The monomer–dimer gas on a two-dimensional net with coordination 2, 4 and 6

The infinite net has sites A, B, C and D in each cell (r₁,r₂). The bonds are A–B, A–B(−1,0), A–C, A–C(0,−1), A–D, A–D(−1,−1), C–D, C–D(−1,0) and their translates, where a bare letter means cell 0. Dimers cover bonds, no two sharing a site, with activity z = 1. Bound the pressure p = lim (ln Z)/N per site.

Bounds are rounded outwards (lower ones down, upper ones up). Gaps and percentages come from the printed numbers.

By Heilmann–Lieb the matching polynomial's roots are real, with squares x ≤ 4(6 − 1) = 20. So p is the mean of g(x) = ½ ln(1 + x), whose derivatives alternate in sign. By Godsil, ⟨xᵏ⟩ counts closed walks of length 2k on the tree of self-avoiding paths.

From A, the paths of 1, 2, … steps number 6, 14, 50, 146, 442, and the closed walks of 2, 4, … steps 6, 6² + 2×1 + 4×3 = 50, 6³ + 2×6×14 + 2×1² + 4×3² + 50 = 472, then 4778 and 50568.
From B, the paths of 1, 2, … steps number 2, 10, 26, 90, 262, and the closed walks of 2, 4, … steps 2, 2² + 2×5 = 14, 2³ + 2×2×10 + 2×5² + 26 = 124, then 1214 and 12592.
From C or D, the paths of 1, 2, … steps number 4, 16, 44, 136, 408, and the closed walks of 2, 4, … steps 4, 4² + 2×5 + 2×3 = 32, 4³ + 2×4×16 + 2×5² + 2×3² + 44 = 304, then 3108 and 33148.
With two rings of 3 bonds per cell, the mean first departs from that on the tree of all non-reversing paths at k = 3: 304 − 6×2/4 = 301.

For k = 0, 1, …, the moments mₖ = ⟨xᵏ⟩ begin 1, 4, 32, 301, 3052, 32364, 353666, 3949040. The means of (20 − x)xᵏ begin 16, 48, 339, 2968, 28676, 293614.

A Gauss, Radau or Lobatto rule replaces the spectrum by a few weighted nodes with the same moments up to order K, fixing none, one or both ends of x's range as nodes. The others are the roots of a polynomial that is orthogonal under the weight which vanishes at those ends. The rule integrates a Hermite interpolant of g, whose remainder has one sign, so rules with a node at 0 give lower bounds and the others upper bounds.
K = 1: Lobatto gives (4/5) g(0) + (1/5) g(20), so p ≥ 0.304.
   Gauss gives g(4), so p ≤ 0.805.
K = 2: Radau gives (1/2) g(0) + (1/2) g(8), so p ≥ 0.549.
   Radau gives (16/17) g(3) + (1/17) g(20) ≈ 0.652 + 0.090, so p ≤ 0.742.
K = 3: Lobatto gives (52/113) g(0) + 0.5253 g(113/16) + (1/69) g(20) ≈ 0 + 0.548 + 0.022, so p ≥ 0.570.
   Gauss, from the roots of 16x² − 173x + 180, gives 0.6658 g(1.166) + 0.3342 g(9.646) ≈ 0.2573 + 0.3952, so p ≤ 0.653.
K = 4: Radau, from the roots of 180x² − 2576x + 7063, gives 0.35665 g(0) + 0.40892 g(3.697) + 0.23443 g(10.61) ≈ 0 + 0.316 + 0.287, so p ≥ 0.603.
   Radau, from the roots of 3120x² − 31216x + 27543, gives 0.6298 g(0.9779) + 0.3663 g(9.027) + 0.003868 g(20) ≈ 0.215 + 0.422 + 0.006, so p ≤ 0.643.
K = 5: Lobatto, from the roots of 27543x² − 370296x + 912140, gives 0.3375 g(0) + 0.3979 g(3.248) + 0.2636 g(10.20) + 0.0009896 g(20) ≈ 0 + 0.2878 + 0.3184 + 0.0015, so p ≥ 0.607.
   Gauss, from the roots of 2519x³ − 44008x² + 184892x − 89531, gives 0.5161 g(0.5553) + 0.3111 g(5.715) + 0.17284 g(11.201) ≈ 0.1140 + 0.2962 + 0.2162, so p ≤ 0.627.
K = 6: Radau, from the roots of 923x³ − 19036x² + 109404x − 147022, gives 0.27707 g(0) + 0.336076 g(1.9331) + 0.253057 g(7.1232) + 0.133799 g(11.568) ≈ 0 + 0.1808 + 0.2650 + 0.1693, so p ≥ 0.6151.
   Radau, from the roots of 6157109x³ − 102673288x² + 402960132x − 175633826, gives 0.49702 g(0.49690) + 0.307596 g(5.25559) + 0.19514 g(10.923) + 0.0002459 g(20) ≈ 0.10025 + 0.28198 + 0.24182 + 0.00037, so p ≤ 0.6245.

Gaps are relative to the last row's midpoint, p ≈ 0.619, and some odd K are skipped.
K | p ≥ | p ≤ | gap/p
6 | 0.6151 | 0.6245 | 1.5%
7 | 0.6161 | 0.6208 | 0.76%
8 | 0.6178 | 0.6203 | 0.40%
10 | 0.61854 | 0.61920 | 0.11%
12 | 0.61871 | 0.61890 | 0.031%
14 | 0.618768 | 0.618821 | 0.0086%
These rules and 14 exact moments took 1 s. The Mayer series begins 2 − 8 + 301/6 − 763/2 ≈ −337.3, with growing terms. At K = 8, knowing only x ≤ 40 gives p ≤ 0.6206, and having no ceiling p ≤ 0.6208, which multiply the gap by 1.1 and 1.2.

The covered share of the sites is ρ = ⟨zx/(1 + zx)⟩. Its derivatives in x alternate too, and the rules without the top node are Padé approximants. These are the first few.
ρ ≤ 4z/(1 + 4z) = 0.8000
ρ ≥ 4z/(1 + 8z) ≥ 0.4444
ρ ≤ (64z + 180z²)/(16 + 173z + 180z²) ≤ 0.6613
ρ ≥ (720z + 4544z²)/(180 + 2576z + 7063z²) ≥ 0.5361
ρ ≤ (10076z + 95424z² + 89531z³)/(2519 + 44008z + 184892z² + 89531z³) ≤ 0.6077
K = 14 gives 0.58094 ≤ ρ ≤ 0.58138. The Bethe approximation, which ignores rings, gives p ≈ 0.6205, and that lies 0.27% of p above the upper bound.